Sums of squares for a spin-½ chain with XIX and ZZZ terms

Each site n ∈ ℤ has a spin ½, with Pauli matrices Xₙ, Yₙ, Zₙ, and

H = Σₙ [XₙXₙ₊₂ − 1.5 ZₙZₙ₊₁Zₙ₊₂].

Bound the ground-state energy per site, e, by writing H as a constant plus squares.

Bounds are rounded outwards (lower ones down, upper ones up). Gaps come from the printed numbers.

Term by term, e ≥ −2.5. Anticommuting terms do better: (X₁X₃ − 1.5Z₂Z₃Z₄)² = 3.25, so e ≥ −√3.25 ≥ −1.803.

A square A†A has a nonnegative mean, and a Pauli string's lies in [−1, 1]. Write ≃ for equality once summed over translates.
A = 5X₁X₃ − 5X₂X₄ + 8Z₁Z₂Z₃ − 8Z₂Z₃Z₄ has A†A = 178 − 128Z₁Z₄ − 80Y₁Z₂Y₃ − 80Y₂Z₃Y₄ − 50X₁X₂X₃X₄ ≃ 178 − 128Z₁Z₄ − 160Y₁Z₂Y₃ − 50X₁X₂X₃X₄.
B = 11 + 2X₂X₄ + 4X₃X₅ − 7Z₁Z₂Z₃ − 3Z₂Z₃Z₄ has B†B = 199 + 44X₂X₄ + 88X₃X₅ + 42Z₁Z₄ − 154Z₁Z₂Z₃ + 12Y₂Z₃Y₄ − 66Z₂Z₃Z₄ + 16X₂X₃X₄X₅ ≃ 199 + 132X₁X₃ + 42Z₁Z₄ + 12Y₁Z₂Y₃ − 220Z₁Z₂Z₃ + 16X₁X₂X₃X₄.
C = X₁Z₂ + Z₂X₃ + iY₁Z₃ + iZ₁Y₃ has C†C = 4 + 4X₁X₃ + 4Y₁Z₂Y₃ − 4Z₁Z₂Z₃.
The summand of H is then ≃ 0.00185 A†A + 0.00579 B†B + 0.057 C†C − 1.70951 + 0.00772 X₁X₃ − 0.00638 Z₁Z₄ − 0.00148 Y₁Z₂Y₃ + 0.0018 Z₁Z₂Z₃ − 0.00014 X₁X₂X₃X₄, so e ≥ −1.72703, after subtracting the sizes of the leftover strings.

Matrix-product states of bond dimension χ give e ≤ −1.541 (χ = 2), −1.585 (χ = 4) and −1.586 (χ = 8 to 32). From its unrounded means, the best has ⟨A†A⟩ = 29.8, ⟨B†B⟩ = 11 and ⟨C†C⟩ = 0.17. With their weights these contribute 0.055 + 0.064 + 0.010 = 0.129 to its excess of about 0.141 over −1.72703, and the leftover strings the rest. The best product state found has −1.5000, which puts the correlation energy at about 0.0860. Gaps to −1.586 below are fractions of that.

A semidefinite program finds the best squares built from all strings, of limited length, in a window of sites, with leftover terms of H bounded by their size:

most factors | most sites spanned | window | strings | e ≥ | gap | time
1 | 1 | 4 | 13 | −2.5 | 11× | 0.01 s
1 | 1 | 12 | 37 | −2.5 | 11× | 0.02 s
2 | 2 | 4 | 40 | −1.803 | 252% | 0.03 s
2 | 2 | 10 | 112 | −1.803 | 252% | 0.04 s
2 | 3 | 6 | 100 | −1.716 | 151% | 0.04 s
3 | 3 | 4 | 112 | −1.803 | 252% | 0.03 s
3 | 3 | 6 | 208 | −1.716 | 151% | 0.06 s
2 | 3 | 10 | 184 | −1.660 | 86% | 0.07 s
3 | 3 | 8 | 304 | −1.653 | 78% | 0.1 s
3 | 3 | 12 | 496 | −1.640 | 63% | 0.4 s
3 | 4 | 6 | 397 | −1.716 | 151% | 0.09 s
4 | 4 | 6 | 640 | −1.716 | 151% | 0.2 s
4 | 4 | 8 | 1024 | −1.606 | 23% | 2 s

So −1.606 ≤ e ≤ −1.586. The lower bound comes from the row (4, 4, 8), by a separate certificate that is not printed. The row (3, 3, 12) falls from −1.640 to −1.650 when the squares may not use Zₙ anywhere, −1.648 without ZₙZₙ₊₂, −1.647 without ZₙZₙ₊₁, −1.646 without Yₙ, −1.646 without ZₙYₙ₊₁, −1.646 without YₙZₙ₊₁, −1.645 without XₙZₙ₊₁ and −1.645 without ZₙXₙ₊₁. Other strings, which it uses no more than these, were not tested.

uncertified mean | best row's optimum | trial state
XₙXₙ₊₂ | −0.250 | −0.180
ZₙZₙ₊₁Zₙ₊₂ | 0.903 | 0.938
ZₙZₙ₊₃ | 0.899 | 0.937
YₙZₙ₊₁Yₙ₊₂ | 0.198 | 0.161
XₙXₙ₊₁Xₙ₊₂Xₙ₊₃ | 0.129 | 0.050